Free energy of the monomer–dimer model on the square lattice

Each edge of the infinite square lattice is empty (0) or carries a bond (1). A vertex has Boltzmann weight 1 with no bond; 2 with one bond; and is otherwise forbidden. Bound κ = lim Z^(1/N), where Z sums these weights on a rectangle of N vertices, with the outgoing edges free. The free energy per vertex is −kT ln κ.

Bounds are rounded outwards (lower ones down, upper ones up). Gaps and percentages come from the printed numbers.

Let λₙ and μₙ be the growth factors of Z per row on an open strip and on a cylinder, with rows of n vertices. Building Z column by column instead uses a matrix S that is symmetric, because the weights are mirror symmetric. Rayleigh's principle for S, with half of a strip as trial vector, gives κ^(n−m) ≥ λₙ/λₘ for even m < n, and tr Sⁿ gives κⁿ ≤ μₙ for even n (Calkin–Wilf).

Each growth factor is the top eigenvalue of a transfer matrix T, in which a row stands for the n edges that lead to the next. Rows equivalent under spatial symmetry form one class. Entry (i, j) sums the weights of all rows of class j that can follow one of class i. Rows that are forbidden, or that nothing can follow, are left out.

With no vertices a row is one free edge, so λ₀ = 2.
Strip of 1, on 0, 1: T = [5 2; 2 0], so λ₁ = (5 + √41)/2 ≈ 5.7016.
Strip of 2, on 00, 01, 11: T = [13 12 4; 6 4 0; 4 0 0] has the characteristic factor x³ − 17x² − 36x + 64, so λ₂ ≈ 18.739.
Cylinder of 2, joined both ways round, on 00, 01, 11: T = [9 4 4; 2 4 0; 4 0 0] has the characteristic factor x³ − 13x² + 12x + 64, so μ₂ ≈ 11.467.
Strip of 3, on 000, 001, 010, 011, 101, 111: T = [33 28 18 24 4 8; 14 4 12 8 0 0; 18 24 0 0 8 0; 12 8 0 0 0 0; 4 0 8 0 0 0; 8 0 0 0 0 0] maps (15, 6, 7, 4, 2, 2) to (909, 350, 430, 228, 116, 120), so 228/4 ≤ λ₃ ≤ 430/7. Numerically, λ₃ ≈ 59.977.
Cylinder of 3, on 000, 001, 011, 111: T = [13 30 12 8; 10 8 8 0; 4 8 0 0; 8 0 0 0] maps (4, 2, 1, 1) to (132, 64, 32, 32), so 64/2 ≤ μ₃ ≤ 132/4. Numerically, μ₃ ≈ 32.506.
Strip of 4, on 0000, 0001, 0010, 0011, 0101, 0110, 0111, 1001, 1011, 1111: T = [85 76 84 56 24 36 48 20 16 16; 38 20 40 8 8 24 16 0 0 0; 42 40 36 24 24 0 0 8 16 0; 28 8 24 16 0 0 0 0 0 0; 12 8 24 0 16 0 0 0 0 0; 36 48 0 0 0 0 0 16 0 0; 24 16 0 0 0 0 0 0 0 0; 20 0 16 0 0 16 0 0 0 0; 8 0 16 0 0 0 0 0 0 0; 16 0 0 0 0 0 0 0 0 0] maps (255, 101, 113, 60, 37, 76, 40, 42, 20, 21) to (49243, 19470, 21802, 11620, 7172, 14700, 7736, 8124, 3848, 4080), so 3848/20 ≤ λ₄ ≤ 4080/21. Numerically, λ₄ ≈ 193.09.
Cylinder of 4, on 0000, 0001, 0011, 0101, 0111, 1111: T = [49 72 80 8 32 16; 18 44 16 8 16 0; 20 16 16 0 0 0; 4 16 0 16 0 0; 8 16 0 0 0 0; 16 0 0 0 0 0] maps (53, 21, 15, 6, 7, 8) to (5709, 2278, 1636, 644, 760, 848), so 848/8 ≤ μ₄ ≤ 1636/15. Numerically, μ₄ ≈ 108.17.

Each eigenvalue lies between a Rayleigh quotient and the largest ratio (Tv)ᵢ/vᵢ of a positive vector (Collatz–Wielandt), and what follows uses those enclosures unrounded, or the exact values. The table skips some odd n, takes the best m, and gives the least gap so far in ln κ over the estimated entropy, Δ ≈ 0.609 per vertex.
n | m | κ ≥ | κ ≤ | gap/Δ | time
1 | 0 | 2.8507 | – | – | <0.01 s
2 | 0 | 3.0609 | 3.3863 | 17% | <0.01 s
3 | 2 | 3.2006 | – | 9.3% | <0.01 s
4 | 2 | 3.2100 | 3.2250 | 0.77% | <0.01 s
5 | 4 | 3.2161 | – | 0.45% | <0.01 s
6 | 4 | 3.21649 | 3.21746 | 0.050% | <0.01 s
8 | 6 | 3.216752 | 3.216841 | 0.0045% | <0.01 s
10 | 8 | 3.216763 | 3.216774 | 0.00056% | 0.01 s
12 | 10 | 3.2167637 | 3.2167651 | 7.1×10⁻⁵% | 0.03 s
14 | 12 | 3.21676373 | 3.21676394 | 1.1×10⁻⁵% | 0.1 s
16 | 14 | 3.216763739 | 3.216763769 | 1.5×10⁻⁶% | 0.5 s

Parity matters here: λ₂/λ₁ = 3.287 exceeds κ and μ₃^(1/3) = 3.191 is below κ. In ln κ, the row n = 4 lies 0.35% of Δ below the best lower bound and 0.42% above the best upper one, whereas the naive λ₄^(1/4) = 3.728 lies 24% above the upper.

Altogether 1.1683758041 ≤ ln κ ≤ 1.1683758135. Averaging each vertex weight independently, like Pauling, gives κ ≈ 4 × 9/16 = 2.2500, whose logarithm lies 59% of Δ below the lower bound.